Ground-state bootstrap of a pair of double wells

On the whole of ℝ², with ħ = 1, H = ½(p_x² + p_y²) + V and
  V = −(x² + y²) + 0.5(x⁴ + y⁴) + 0.5(x − y)² + 0.5x.
Bound the ground energy E₀ on both sides.

Bounds, including derived ones, are rounded outwards (lower ones down, upper ones up). Widths, growth factors and percentages come from the printed numbers, and keep two significant digits.

Expanded, V = 0.5x⁴ + 0.5y⁴ − 0.5x² − xy − 0.5y² + 0.5x. The partial derivatives of V are
  V_x = 2x³ − x − y + 0.5
  V_y = 2y³ − x − y
Stationarity, ⟨[H, O]⟩ = 0, gives
  O = xp_x: ⟨p_x²⟩ = 2⟨x⁴⟩ − ⟨x²⟩ − ⟨xy⟩ + 0.5⟨x⟩
  O = yp_y: ⟨p_y²⟩ = 2⟨y⁴⟩ − ⟨xy⟩ − ⟨y²⟩
  O = p_x: 2⟨x³⟩ − ⟨x⟩ − ⟨y⟩ + 0.5 = 0
  O = p_y: 2⟨y³⟩ − ⟨x⟩ − ⟨y⟩ = 0
So E₀ = ⟨ε⟩, with ε = 1.5x⁴ + 1.5y⁴ − x² − 2xy − y² + 0.75x.

Every state has ⟨O†O⟩ ≥ 0, and the ground state also has ⟨O†[H, O]⟩ ≥ 0, as O cannot lower its energy. For O = ∂_x + W, with a polynomial W, these are ⟨P⟩ ≥ 0 and ⟨N⟩ ≥ 0, where
  P = xV_x + W² − W_x, N = ½V_xx − 2WV_x + 0.5|∇W|², and likewise in the other variables.

From below:
  O = ∂_x + 0.6 + 0.8x − 0.6y − 0.4x² − 0.1y²: P₁ = 2.16x⁴ + 0.08x²y² + 0.01y⁴ − 0.64x³ + 0.48x²y − 0.16xy² + 0.12y³ − 0.84x² − 1.96xy + 0.24y² + 2.26x − 0.72y − 0.44
  O = ∂_y + 0.3 − 0.6x + 0.9y − 0.3x² − 0.1y²: P₂ = 0.09x⁴ + 0.06x²y² + 2.01y⁴ + 0.36x³ − 0.54x²y + 0.12xy² − 0.18y³ + 0.18x² − 2.08xy − 0.25y² − 0.36x + 0.74y − 0.81
  ε − 0.5P₁ − 0.5P₂ = 0.375x⁴ − 0.07x²y² + 0.49y⁴ + 0.14x³ + 0.03x²y + 0.02xy² + 0.03y³ − 0.67x² + 0.02xy − 0.995y² − 0.2x − 0.01y + 0.625
This equals −0.4 + vᵀGv, where the positive pivots of G's Gaussian elimination show that it is a sum of squares:
  v = (y², x², y, x, 1), G = [0.49, −0.035, 0.015, 0.01, −0.514; −0.035, 0.375, 0.015, 0.07, −0.354; 0.015, 0.015, 0.033, 0.01, −0.005; 0.01, 0.07, 0.01, 0.038, −0.1; −0.514, −0.354, −0.005, −0.1, 1.025], pivots ≈ 0.49, 0.37, 0.032, 0.023, 0.033
Hence E₀ ≥ −0.4.

From above:
  O = ∂_x + 2x − 0.2y: N₃ = −8x⁴ + 0.8x³y + 7x² + 3.6xy − 0.4y² − 2x + 0.2y + 1.52
  O = ∂_y − 0.2x + 2.3y: N₄ = 0.8xy³ − 9.2y⁴ − 0.4x² + 4.2xy + 7.6y² + 2.165
  −ε − 0.222N₃ − 0.184N₄ + 0.132V_x + 0.017V_y = 0.276x⁴ − 0.1776x³y − 0.1472xy³ + 0.1928y⁴ + 0.264x³ + 0.034y³ − 0.4804x² + 0.428xy − 0.3096y² − 0.455x − 0.1934y − 0.6698
This equals −1.28 + vᵀGv:
  v = (y², xy, x², y, x, 1), G = [0.1928, −0.0736, −0.04, 0.017, 0.039, −0.17; −0.0736, 0.08, −0.0888, −0.039, −0.064, 0.18; −0.04, −0.0888, 0.276, 0.064, 0.132, −0.29; 0.017, −0.039, 0.064, 0.0304, 0.034, −0.0967; 0.039, −0.064, 0.132, 0.034, 0.0996, −0.2275; −0.17, 0.18, −0.29, −0.0967, −0.2275, 0.6102], pivots ≈ 0.19, 0.052, 0.059, 0.0084, 0.015, 0.027
Hence E₀ ≤ 1.28.

Give weight 1 to x and y and weight 2 to each momentum. Both conditions, for all O up to a total weight, and stationarity, for products of two such O, form a semidefinite program in the moments. Its least and greatest ⟨H⟩ bound E₀, and its duals are checked exactly. The width between the bounds is relative to the zero-point energy, E₀ − min V ≈ 1.93.

constraints | free moments | lower | upper | width | seconds
⟨V⟩ with position moments only | 14 | −1.5241 | none | — | 0.01
weight 2, without ⟨O†[H, O]⟩ ≥ 0 | 11 | −0.25 | none | — | 0.01
weight 2 (8 operators) | 17 | −0.25 | 1.11 | 0.70 | 0.02
weight 3 (16 operators) | 35 | 0.378 | 0.56 | 0.094 | 0.07
weight 4 (30 operators) | 52 | 0.40298 | 0.416 | 0.0067 | 0.4
weight 5 (50 operators) | 85 | 0.4033204 | 0.403365 | 2.3×10⁻⁵ | 2
weight 6 (80 operators) | 115 | 0.40332217 | 0.40332234 | 8.8×10⁻⁸ | 9

Trial states give E₀ ≤ 0.458 (Hartree product) and E₀ ≤ 0.40332220 (44 oscillator states a variable). The bootstrap's upper bound passes the first at weight 4.

With constraints left out at weight 5, each bound's distance from the opposite end of the best interval, [0.40332217, 0.40332220], grows by the factor in brackets:

restriction | lower | upper
momenta appear in no product | 0.390 (×7400) | 0.84 (×10000)
no product of two momenta | 0.40321 (×62) | 0.4053 (×46)
⟨O†O⟩ only without momenta | 0.40305 (×150) | 0.4088 (×130)
⟨O†O⟩ only to weight 4 | 0.403291 (×17) | 0.4055 (×51)
no O of weight 5 acts on x | 0.40312 (×110) | 0.4079 (×110)

The same constraints bound other means. The further columns are uncertified.

mean of | certified at weight 5 | a loose optimum at weight 2, without ⟨O†[H, O]⟩ ≥ 0 | Hartree product state
x | [−0.55591, −0.55581] | −0.10 | −0.63
y | [−0.38470, −0.38459] | −0.019 | −0.46
x² | [0.70581, 0.70588] | 1.03 | 0.73
y² | [0.59523, 0.59528] | 1.04 | 0.59
xy | [0.34695, 0.34704] | 0.68 | 0.29
x⁴ | [1.05983, 1.05997] | 1.10 | 1.09
p_x² | [0.78898, 0.78908] | 0.44 | 0.84

The covariance of x and y is in [0.13309, 0.13329], so they are correlated. A Gaussian with variances 0.28 and 0.34, centred at (−0.63, −0.44), gives E₀ ≤ 0.536, above the best upper bound by 6.9% of the zero-point energy. The harmonic approximation min V + ½Σω, with min V ≈ −1.524 and ω ≈ 2.14, 2.61, gives 0.851, which is provably too high.